Temple's bound for H₇⁶⁺ as a piece of the body-centred cubic lattice

Nuclei 1–7, each of charge 1, are fixed at (0,1,1), (1,0,2), (1,2,0), (2,1,1), (3,0,2), (3,2,2) and (4,1,1), in units of 2/√3. An electron in ℝ³, at distances r₁, …, r₇ from them, has H = −½Δ − 1/r₁ − … − 1/r₇ in atomic units. We enclose its ground energy E from a trial function's mean ⟨H⟩ and variance σ².

Bounds are rounded outwards (lower ones down, upper ones up), and gaps come from the printed numbers. Each basis's ⟨H⟩ and Eckart's numerator are rounded up, and ρ and Eckart's denominator down.

The point group is C₁, and no two sites are equivalent. The distances, which the sums use unrounded, are
site | to 1 | to 2 | to 3 | to 4 | to 5 | to 6 | to 7 | others' charge/distance, summed | ⟨H⟩ in its 1s orbital
1 | 0 | 2 | 2 | 2.31 | 3.83 | 3.83 | 4.62 | 2.17 | −2.60
2 | 2 | 0 | 3.27 | 2 | 2.31 | 3.27 | 3.83 | 2.31 | −2.73
3 | 2 | 3.27 | 0 | 2 | 4 | 3.27 | 3.83 | 2.12 | −2.56
4 | 2.31 | 2 | 2 | 0 | 2 | 2 | 2.31 | 2.87 | −3.23
5 | 3.83 | 2.31 | 4 | 2 | 0 | 2.31 | 2 | 2.38 | −2.79
6 | 3.83 | 3.27 | 3.27 | 2 | 2.31 | 0 | 2 | 2.31 | −2.73
7 | 4.62 | 3.83 | 3.83 | 2.31 | 2 | 2 | 0 | 2.17 | −2.60

If ρ is at most the next level, then ⟨(H−E)(H−ρ)⟩ ≥ 0, so E ≥ ⟨H⟩ − σ²/(ρ − ⟨H⟩) once ⟨H⟩ < ρ. Birman–Schwinger with N Sturmian shells on each of the 7 sites and a bounded tail certifies these floors under the first three levels:
N | lowest | second | third | time
2 | −4.64 | −4.57 | −4.52 | 80 ms
4 | −3.49 | −3.10 | −2.89 | 0.2 s
6 | −3.43 | −2.94 | −2.73 | 0.7 s
8 | −3.415 | −2.918 | −2.707 | 4.2 s
So take ρ = −2.92.

As a first trial function u, add up
2e^(−1.2r₁²);
−e^(−0.15r₂²) + 3e^(−1.2r₂²);
−e^(−0.15r₃²) + 2e^(−1.2r₃²);
4e^(−0.15r₄²) + 10e^(−1.2r₄²);
4e^(−1.2r₅²);
3e^(−1.2r₆²);
−e^(−0.15r₇²) + 2e^(−1.2r₇²).
With T = −½Δ and V = T − H, normalized u has ⟨T⟩ = 0.731, ⟨V⟩ = 4.016, ‖Tu‖² = 1.642, 2⟨Tu,Vu⟩ = 7.535 and ⟨V²⟩ = 17.549. So ⟨H⟩ is in [−3.286, −3.285] and σ² = ‖Hu‖² − ⟨H⟩² ≈ 1.642 − 7.535 + 17.549 − 10.795, from unrounded integrals, is at most 0.861, which gives E ≥ −3.286 − 0.861/0.365 ≥ −5.65.

Now give each site Gaussians with exponents 0.03×2.5ʲ, j = 0–31 for s, 1–10 for p, 1–6 for d and 2–4 for f; the interval integrals take 71 s. Temple uses the Ritz vector, and Lehmann's bound is Temple's maximized over the basis, which grows in j or in angular momentum, whichever gives the smaller σ². The split is the percentage of σ² within 0.1 of a site, from 0.1 to 1, and beyond 1 (uncertified).
basis | size | ⟨H⟩ | σ² ≤ | split | Temple | Lehmann | its gap/(−E)
s, j≤3 | 28 | −3.332 | 0.548 | 34/52/14 | −4.67 | −4.60 | 37%
s, j≤6 | 49 | −3.382 | 0.336 | 70/20/10 | −4.11 | −4.04 | 19%
s, j≤10 | 77 | −3.384 | 0.117 | 46/26/28 | −3.64 | −3.62 | 6.9%
sp, j≤10 | 287 | −3.406 | 0.0581 | 86/8/6 | −3.53 | −3.52 | 3.3%
sp, j≤15 | 322 | −3.4069 | 0.0133 | 44/32/24 | −3.435 | −3.430 | 0.68%
spd, j≤15 | 532 | −3.4082 | 0.00585 | 93/4/3 | −3.421 | −3.420 | 0.35%
spd, j≤20 | 567 | −3.40823 | 0.000993 | 59/24/17 | −3.4103 | −3.4100 | 0.052%
spd, j≤25 | 602 | −3.408234 | 0.000537 | 25/43/32 | −3.40934 | −3.40894 | 0.021%
spdf, j≤25 | 749 | −3.408262 | 0.000108 | 61/22/17 | −3.40849 | −3.40844 | 0.0052%
spdf, j≤31 | 791 | −3.4082620 | 5.60×10⁻⁵ | 26/43/31 | −3.408377 | −3.408334 | 0.0021%
In the last row Temple's bound is 5.60×10⁻⁵/0.488 ≈ 0.00011 under ⟨H⟩, and beats the Sturmian floor −3.415.

Raising the top exponent from 27940 to 2.7×10⁶ divides σ² by 5.9 and lifts Temple's bound by 0.011, while the unrounded ⟨H⟩ moves by 8×10⁻⁹. A missing cusp costs variance in proportion to (charge × ψ)² at the site. The best ψ has |ψ| = 0.12 at {1}, |ψ| = 0.19 at {2}, |ψ| = 0.12 at {3}, |ψ| = 0.56 at {4}, |ψ| = 0.24 at {5}, |ψ| = 0.20 at {6} and |ψ| = 0.14 at {7}, which, counting every site, predicts shares of 3%, 7%, 3%, 63%, 12%, 8% and 4%; within 0.1 of the sites, the row spd, j≤15 has 3%, 8%, 3%, 63%, 11%, 8% and 4%.

Leaving out some of the 791 functions moves the two unrounded bounds as follows:
left out | ⟨H⟩ rises by | Lehmann falls by
j>10 | 6.6×10⁻⁶ | 0.10
exponents up to 0.075 | 6.0×10⁻⁸ | 1.1×10⁻⁶
p | 0.00075 | 0.014
d | 0.00067 | 0.0064
f | 2.8×10⁻⁵ | 0.00050
those on {1} | 0.0013 | 0.0020
those on {2} | 0.0031 | 0.0088
those on {3} | 0.0011 | 0.0033
those on {4} | 0.024 | 0.23
those on {5} | 0.0038 | 0.010
those on {6} | 0.0027 | 0.0078
those on {7} | 0.0015 | 0.0033

The second level's floor from N = 2, −4.57, is under E itself and can't serve as ρ. With ρ = −3.1 from N = 4, Temple's last gap would be 0.00018 in place of 0.00011. Lehmann's method with two levels under ρ = −2.71 gives E ≥ −3.408312. Its floor for the second level, with the second Ritz value, puts that level in [−2.90542, −2.90522], which is [0.50284, 0.50310] above E. By Eckart's inequality, at most (⟨H⟩ − E)/(ρ − E) ≤ 5.0×10⁻⁵/0.488 ≤ 0.00011 of the last Ritz vector's squared norm lies outside the true state. Altogether −3.408312 ≤ E ≤ −3.408262.